Forces and potentials from energy bounds for ¹A₁′, ³A₂″ and ³E′ in H₅³⁺ (trigonal bipyramid, R = 2 bohr)

Two electrons move in the continuum around fixed nuclei: H(1) and H(2) are the poles of a trigonal bipyramid with every edge R, and H(3), H(4) and H(5) go round its equator, where R = 2. In atomic units Ĥ = h₁ + h₂ + 1/r₁₂, with h = −∇²/2 − 1/r_H(1) − 1/r_H(2) − 1/r_H(3) − 1/r_H(4) − 1/r_H(5). Energies omit the nuclear repulsion, 9·1/2 + 1/3.266 ≈ 4.806. The point group is D3h, with H(1) at (0, 0, 1.63) and H(3) at (1.15, 0, 0) and the others placed by symmetry. In each of the sectors ¹A₁′ (totally symmetric), ³A₂″ (transforming like z) and ³E′ (transforming like x), the levels are E₀ ≤ E₁ ≤ …, with each multiplet counted once. What does an enclosure of E₀ prove about the exact state?

Bounds are rounded outwards (lower ones and ρ down, upper ones up), and the factor 2λ + 2c − s is rounded up. Relative widths come from the printed numbers.

Certified lower bounds on the levels of h include −2.8688 (1a₁′), −2.1615 (1a₂″), −2.0430 (1e′), −1.6351 (2a₁′), −1.2276 (2e′), −1.0451 (2a₂″) and −1.0245 (3e′). Their sums bound the levels of Ĥ, as the repulsion is positive. Bazley's projection, 1/r₁₂ ≥ (Q r₁₂ Q)⁻¹ with Q spanned by the pairs of 35 orbitals, restores part of it:

sector | some low configurations without repulsion | Bazley's E₀ ≥ | Bazley's E₁ ≥
¹A₁′ | (1a₁′)² −5.7376, 1a₁′ 2a₁′ −4.5039, (1a₂″)² −4.3230 | −5.1082 | −4.0731
³A₂″ | 1a₁′ 1a₂″ −5.0303, 1a₁′ 2a₂″ −3.9139, 1a₂″ 2a₁′ −3.7966 | −4.5941 | −3.6258
³E′ | 1a₁′ 1e′ −4.9118, 1a₁′ 2e′ −4.0964, 1a₁′ 3e′ −3.8933 | −4.4532 | −3.7170

A normalized ψ of K correlated Gaussians has λ = ⟨Ĥ⟩ and r = (Ĥ − λ)ψ. Even with half its kinetic energy, h is certified to stay above −3.4. So with T the electrons' kinetic energy and any s > 0, Ĥ + c ≥ (T + s)/2 for c = 6.8 + s/2. Given ρ ≤ E₁ and μ ≥ ⟨r|(Ĥ + c)⁻¹|r⟩, the weighted Temple inequality bounds λ − E₀ by ε = μ(ρ + c)/(ρ − λ). Where Bazley's bound on E₀ is closer, ε is the distance to that. The part χ of ψ orthogonal to the exact state lies above ρ and has ⟨χ|Ĥ − E₀|χ⟩ ≤ ε, so ‖χ‖² ≤ b = ε/(ρ − λ) and ⟨χ|T|χ⟩ ≤ τ = 2ε + (2λ + 2c − s)b. By hydrogen's inequality ⟨χ|1/r|χ⟩ ≤ ‖χ‖‖∇χ‖, its 1/r₁₂ is at most √(bτ), and its Σ1/r over both electrons twice that. For an operator A ≥ 0, √⟨A⟩ obeys the triangle inequality, so the exact mean lies between the two values (√⟨ψ|A|ψ⟩ ± √⟨χ|A|χ⟩)², once the larger is divided by 1 − b. Each step is rounded outwards, with μ covering the rounding of λ, and each ± has one more unit in its last digit for the rounding of the root before it. Each Σ1/r is averaged over equivalent centres.

¹A₁′ has ρ = −4.074, s = 1 and c = 7.3. Some smaller bases give:

K | λ | μ | ε | b | τ | √(T in ψ) ± √τ | exact T
16 | −5.08509 | 0.00193 | 0.00616 | 0.00610 | 0.0333 | 1.122 ± 0.184 | [0.87, 1.72]
32 | −5.085765 | 0.000311 | 0.000992 | 0.000981 | 0.00535 | 1.1226 ± 0.0733 | [1.10, 1.44]
64 | −5.085863 | 3.71×10⁻⁵ | 0.000119 | 0.000118 | 0.000643 | 1.1227 ± 0.0255 | [1.20, 1.32]

At K = 128 (70 s), λ = −5.0858748 and μ = 4.46×10⁻⁶. Rounding up, ε = 0.0000143, b = 0.0000143/1.0118748 = 1.42×10⁻⁵, τ = 2·0.0000143 + 3.43·1.42×10⁻⁵ = 7.74×10⁻⁵ and √(bτ) = 3.32×10⁻⁵.

A | mean in ψ | its root ± √(bound in χ) | exact mean | relative width
T | 1.260549 | 1.12274 ± 0.00881 | [1.240, 1.281] | 3.3%
1/r₁₂ | 0.591448 | 0.76906 ± 0.00578 | [0.582, 0.601] | 3.2%
Σ1/r_H(1) | 1.231861 | 1.10989 ± 0.00816 | [1.213, 1.251] | 3.1%
Σ1/r_H(3) | 1.491384 | 1.22122 ± 0.00816 | [1.471, 1.512] | 2.7%

³A₂″ has ρ = −3.626, s = 1 and c = 7.3. Some smaller bases give:

K | λ | μ | ε | b | τ | √(T in ψ) ± √τ | exact T
16 | −4.58494 | 0.00210 | 0.00805 | 0.00840 | 0.0534 | 1.268 ± 0.233 | [1.0, 2.3]
32 | −4.58567 | 0.000282 | 0.00108 | 0.00113 | 0.00717 | 1.2680 ± 0.0848 | [1.39, 1.84]
64 | −4.585762 | 2.82×10⁻⁵ | 0.000108 | 0.000113 | 0.000717 | 1.2681 ± 0.0269 | [1.54, 1.68]

At K = 128 (75 s), λ = −4.5857712 and μ = 3.93×10⁻⁶. Rounding up, ε = 0.0000151, b = 0.0000151/0.9597712 = 1.58×10⁻⁵, τ = 2·0.0000151 + 4.43·1.58×10⁻⁵ = 0.000101 and √(bτ) = 4.00×10⁻⁵.

A | mean in ψ | its root ± √(bound in χ) | exact mean | relative width
T | 1.60799 | 1.2681 ± 0.0102 | [1.582, 1.635] | 3.3%
1/r₁₂ | 0.426248 | 0.65288 ± 0.00634 | [0.418, 0.435] | 4.0%
Σ1/r_H(1) | 1.422364 | 1.19263 ± 0.00896 | [1.401, 1.444] | 3.0%
Σ1/r_H(3) | 1.258426 | 1.12180 ± 0.00896 | [1.238, 1.279] | 3.3%

³E′ has ρ = −3.717, s = 1 and c = 7.3. Some smaller bases give:

K | λ | μ | ε | b | τ | √(T in ψ) ± √τ | exact T
16 | −4.4416 | 0.00275 | 0.0116 | 0.0161 | 0.0992 | 1.298 ± 0.316 | [0.9, 2.7]
32 | −4.44259 | 0.000462 | 0.00229 | 0.00316 | 0.0195 | 1.299 ± 0.141 | [1.34, 2.09]
64 | −4.442744 | 6.96×10⁻⁵ | 0.000344 | 0.000474 | 0.00293 | 1.2990 ± 0.0543 | [1.54, 1.84]

At K = 128 (69 s), λ = −4.4427660 and μ = 1.27×10⁻⁵. Rounding up, ε = 0.0000627, b = 0.0000627/0.7257660 = 8.64×10⁻⁵, τ = 2·0.0000627 + 4.72·8.64×10⁻⁵ = 0.000534 and √(bτ) = 0.000215.

A | mean in ψ | its root ± √(bound in χ) | exact mean | relative width
T | 1.68743 | 1.2990 ± 0.0233 | [1.62, 1.75] | 7.7%
1/r₁₂ | 0.45031 | 0.6711 ± 0.0148 | [0.430, 0.471] | 9.1%
Σ1/r_H(1) | 1.07515 | 1.0369 ± 0.0209 | [1.032, 1.120] | 8.2%
Σ1/r_H(3) | 1.47674 | 1.2152 ± 0.0209 | [1.42, 1.53] | 7.4%

The total energy E is E₀ ∈ [λ − ε, λ] plus the centres' own [4.8061, 4.8062]. The virial theorem gives the force on a uniform stretch, −R dE/dR = E + ⟨T⟩:

state | E | E + ⟨T⟩ | dE/dR | the frame tends to
¹A₁′ | [−0.2798, −0.2796] | [0.9602, 1.0014] | [−0.501, −0.480] | expand
³A₂″ | [0.2203, 0.2205] | [1.8023, 1.8555] | [−0.928, −0.901] | expand
³E′ | [0.3632, 0.3635] | [1.9832, 2.1135] | [−1.057, −0.991] | expand

The exact means are ordered (with overlapping ones in braces) as follows.
T: ¹A₁′ < {³A₂″, ³E′}
1/r₁₂: {³A₂″, ³E′} < ¹A₁′
Σ1/r_H(1): ³E′ < ¹A₁′ < ³A₂″
Σ1/r_H(3): ³A₂″ < {³E′, ¹A₁′}